Lower bounds from spin-reflection positivity for an acyclic C₁₂H₁₄ hydrocarbon in the Pariser–Parr–Pople model

The molecule is C₁₂H₁₄, with the SMILES C=CC=C(C=C)C(C=C)=CC=C. Its 12 carbons, numbered in that order, have one π orbital each, and the 11 bonds are 1–2–3–4–5–6, 7–8–9, 10–11–12, 4–7 and 7–10. The Hamiltonian is H = −Σ tᵢⱼhᵢⱼ + U Σ nᵢ↑nᵢ↓ + Σ Vᵢⱼ(nᵢ − 1)(nⱼ − 1), where hᵢⱼ = Σσ (c†ᵢσ cⱼσ + h.c.) hops along a bond. The hopping tᵢⱼ is 2.2 eV on 2–3, 4–5, 4–7, 7–8 and 10–11, and 2.6 eV on the other bonds, with U = 8 eV. The geometry is idealized as flat, with bonds of 1.4 Å and 120° angles; 1–2–3–4, 2–3–4–7, 7–4–5–6, 3–4–7–10, 4–7–8–9, 4–7–10–11 and 7–10–11–12 are trans. The last sum has each pair of atoms once. At r Å apart, Vᵢⱼ is the screened form U/(2√(1 + 0.6117r²)) rounded to 0.01 eV, which at the shortest distances gives 2.70 eV at 1.40 Å, 1.87 eV at 2.42 Å and 1.66 eV at 2.80 Å.

E(M) is the lowest energy of this finite lattice model with 12 π electrons and Sᶻ = M, that is, with total spin at least M. We certify these energies and the spin gap.

Bounds are rounded outwards (lower ones down, upper ones up), unless marked ≈. Differences and percentages come from the printed numbers, and errors marked < are rounded up.

Atoms 1, 3, 5, 7, 9 and 11 form one sublattice, against six in the other, and we start from half the difference, M = 0. Exchange particles and holes for the down spins, with a sign on one sublattice. A state becomes a 924×924 matrix W, indexed by the occupations a of six up electrons and b of six down holes. H acts as L(W) = TW + WT + D∘W, where T is the spinless hopping, ∘ multiplies entries, and D(a, b) = ½Σᵢⱼ Vᵢⱼ(aᵢ − bᵢ)(aⱼ − bⱼ) with Vᵢᵢ = 8 eV. Moving one electron from atom 1 to 2 costs D = 8 − 2.7 = 5.3 eV. The matrix V has no eigenvalue below 4.61 eV, so the cross term −a·Vb is minus a Gram matrix.

Replacing a Hermitian W by |W| can't raise that term and changes no other, so some lowest state has W₀ ⪰ 0 (Lieb). If W ≻ 0 and L(W) ⪰ eW, then E(0) tr(W₀W) = tr(W₀L(W)) ≥ e tr(W₀W). This matrix form of Barta's bound needs only 924×924 factorizations for 853,776 amplitudes. The Hückel levels are ±5.1744, ±3.9231, ±3.1443, ±2.9744, ±1.7231 and ±0.9443 eV. W = 1 has L(W) = 2T, so the lowest six give e ≈ 2×(−17.8836) = −35.7672 eV. The best determinant found gives −19.87075 eV and a converged Lanczos vector −22.67971 eV. Errors below are measured from the latter, as shares of the correlation energy between the two, 2.80896 eV.

The matrix exp(−βT) is a projected spin-density-wave state, and multiplying its entries by exp(−gD), a Jastrow factor, keeps it positive (β and g are in 1/eV). With tr W² = 1 and δ = 10⁻⁷ added to the diagonal, the largest e and the Rayleigh quotient bracket E(0) (a dash is below −100):

β | g = 0 | g = 0.02 | g = 0.05 | g = 0.07 | g = 0.1
0.2 | [−25.2, −17.6] | [−25.7, −16.9] | [−26.7, −15.6] | [−27.3, −14.7] | [−28.2, −13.2]
0.4 | [–, −20.5] | [−59, −20.9] | [−23.7, −20.8] | [−24.2, −20.4] | [−25.1, −19.4]
0.5 | [–, −20.6] | [−89, −21.2] | [−30.0, −21.6] | [−23.52, −21.5] | [−24.5, −20.8]
1 | [–, −19.8] | [–, −20.9] | [−60, −22.08] | [−41, −22.42] | [−32.3, −22.37]
2 | [–, −19.4] | [–, −20.6] | [–, −21.86] | [−79, −22.27] | [−62, −22.32]
5 | [–, −19.3] | [–, −20.6] | [–, −21.82] | [–, −22.24] | [–, −22.30]

The best lower bound here, at β = 0.5 and g = 0.07, errs by 30%, and the best upper bound, at β = 1 and g = 0.07, by 9.2%. The latter state's own lower bound is worse than that of W = 1. Lanczos vectors grown from W = 1 needn't be positive, so δ is tuned for their lower bounds.

steps | least eigenvalue of W | δ | E(0) ≥ | error | E(0) ≤ | error
4 | −0.04 | 0.1 | −28.62 | 211% | −17.423 | 187%
8 | −0.02 | 0.1 | −25.03 | 84% | −21.939 | 26%
12 | −0.005 | 0.1 | −27.96 | 188% | −22.643 | 1.3%
16 | −5×10⁻⁴ | 0.01 | −27.39 | 168% | −22.6782 | 0.054%
24 | −2×10⁻⁵ | 10⁻⁴ | −23.16 | 17% | −22.67971 | <0.0004%

After 74 Lanczos steps, W's eigenvalues begin 0.849, 0.260, 0.218, 0.189 and 0.187, and 22 of the 924 are below 10⁻⁷. With δ = 10⁻⁹ it proves −22.67973 ≤ E(0) ≤ −22.67971 eV, in 6.9 s. Other sectors go the same way.

M | size of W | free electrons | E(M) ≥ | E(M) ≤ | E(M) − E(M − 1)
0 | 924 | −35.7672 | −22.6798 | −22.6797 | –
1 | 792 | −33.8786 | −21.2045 | −21.2044 | [1.4752, 1.4754]
2 | 495 | −30.4324 | −18.8666 | −18.8665 | [2.3378, 2.3380]
3 | 220 | −24.4836 | −15.0869 | −15.0868 | [3.7796, 3.7798]
4 | 66 | −18.1950 | −11.1227 | −11.1226 | [3.9641, 3.9643]
5 | 12 | −10.3488 | −6.3755 | −6.3754 | [4.7471, 4.7473]
6 | 1 | 0.0000 | 0.0000 | 0.0000 | [6.3754, 6.3755]

So the ground state is a singlet, and the lowest state of higher spin is 1.4752 to 1.4754 eV above it, against 1.8886 eV for free electrons.